H₂⁺ in a hard spheroid

Let r₁ and r₂ be the distances from z = −0.25 and z = 0.25 on the axis. An electron is kept to r₁ + r₂ < 0.75, with ψ = 0 on the boundary and H = −½∇² − 1/r₁ − 1/r₂, in atomic units. Enclose E, the lowest level with L_z = 0, in the 3D continuum.

Bounds are rounded outwards (lower ones down, upper ones up), as are the least and greatest ratios before they are added. Gaps come from the printed numbers.

Removing the wall and merging the charges gives E ≥ −2.

With ξ, η = (r₁ ± r₂)/0.5 and ψ = f(ξ)g(η), 2r₁r₂(H − ε)ψ/ψ = α(ξ) + β(η), where
  αf = (1 − ξ²)f″ − 2ξf′ − (0.125εξ² + ξ)f,
  βg = (η² − 1)g″ + 2ηg′ + 0.125εη²g.
For positive f and g that vanish at the wall, min α + min β ≥ 0 proves E ≥ ε, and max α + max β ≤ 0 proves E ≤ ε, since (H − ε)ψ/ψ then has one sign (Barta). Put ξ = 1 + ½t in f and η = 1 − 2t in g, with derivatives in t from now on. When a quotient's numerator and denominator are expanded in t^j(1 − t)^(n − j), it is a weighted mean of the ratios of their coefficients.

At ε = 41:
  αf = −(4t + t²)f″ − (4 + 2t)f′ − (6.125 + 5.625t + 1.28125t²)f, and a finite α needs f″(1) = −(6/5)f′(1),
  f = (1 − t)(15 − 4t − t²) = 15 − 19t + 3t² + t³,
  α = (−15.875 + 6.125t + 21.40625t² + 10.75t³ + 1.28125t⁴)/(15 − 4t − t²),
  with ratios −15.875/15 ≈ −1.058, −57.375/56 ≈ −1.025, −55.46875/77 ≈ −0.720, 8.4375/46 ≈ 0.183, 23.6875/10 ≈ 2.369.
  βg = −(t − t²)g″ − (1 − 2t)g′ + (5.125 − 20.5t + 20.5t²)g,
  g = 1 + 4t − 7t³ + 2t⁴ + t⁵,
  β = (1.125 + 8t + 1.5t² − 69.875t³ + 168.75t⁴ − 149.375t⁵ + 20.5t⁶ + 20.5t⁷)/(1 + 4t − 7t³ + 2t⁴ + t⁵),
  with ratios 1.125/1 ≈ 1.125, 15.875/11 ≈ 1.443, 73.125/45 ≈ 1.625, 97/88 ≈ 1.102, (829/8)/89 ≈ 1.164, 96.25/46 ≈ 2.092, (95/8)/11 ≈ 1.080, 1.125/1 ≈ 1.125.
Since −1.06 + 1.07 > 0, E ≥ 41.

At ε = 49:
  32αf = −(128t + 32t²)f″ − (128 + 64t)f′ − (228 + 212t + 49t²)f,
  f = (1 − t)(15 − 3t − 3t² + t³) = 15 − 18t + 4t³ − t⁴,
  α = (−1116 + 960t − 567t² − 85t³ − 65t⁴ − 49t⁵)/[32(15 − 3t − 3t² + t³)],
  with ratios −1116/480 ≈ −2.325, −4620/2304 ≈ −2.005, −7887/4320 ≈ −1.826, −7186/3968 ≈ −1.811, −3676/1792 ≈ −2.051, −922/320 ≈ −2.881.
  βg = −(t − t²)g″ − (1 − 2t)g′ + (6.125 − 24.5t + 24.5t²)g,
  g = 1 + 5t + t² − 9t³ − 3t⁴ + 9t⁵ − 3t⁶,
  β = (1.125 + (97/8)t − 4.875t² − 17.125t³ − 58.375t⁴ + 286.125t⁵ − 438.375t⁶ + 294t⁷ − 73.5t⁸)/(1 + 5t + t² − 9t³ − 3t⁴ + 9t⁵ − 3t⁶),
  with ratios 1.125/1 ≈ 1.125, 21.125/13 ≈ 1.625, 111.5/64 ≈ 1.742, 271.25/158 ≈ 1.717, 286/212 ≈ 1.349, 271.25/158 ≈ 1.717, 111.5/64 ≈ 1.742, 21.125/13 ≈ 1.625, 1.125/1 ≈ 1.125.
Since −1.81 + 1.75 < 0, E ≤ 49.

Polynomials fitted to flatten α and β do better, and are checked exactly. Numerical solutions guide the fits and each ε. The ranges are taken at ε ≈ E, and gaps are relative to the rise 47.1 above the free level for charge 2.
degree | range of α | range of β | lower | upper | relative gap | seconds
2 | 0.90 | 1.1 | 37 | 65 | 0.59 | 0.2
3 | 0.60 | 1.1 | 39 | 57 | 0.38 | 0.2
4 | 0.0035 | 0.082 | 44.76 | 45.45 | 0.015 | 0.1
6 | 2.1e-5 | 0.0028 | 45.081 | 45.104 | 4.9e-4 | 0.1
8 | 5.2e-8 | 5.3e-5 | 45.09226 | 45.09269 | 9.1e-6 | 0.2
11 | 7.3e-12 | 6.7e-7 | 45.0924680 | 45.0924734 | 1.1e-7 | 0.2
15 | 1.3e-14 | 4.0e-11 | 45.09247068600 | 45.09247068633 | 7.0e-12 | 0.2
α and β approach the separation constants −1.495 and 1.495 (uncertified).

Varying the wall's ξ:
wall's ξ | lower | upper
1.35 | 69.33408 | 69.33409
1.5 | 45.09247 | 45.09248
1.7 | 28.63520 | 28.63521
1.9 | 19.53239 | 19.53240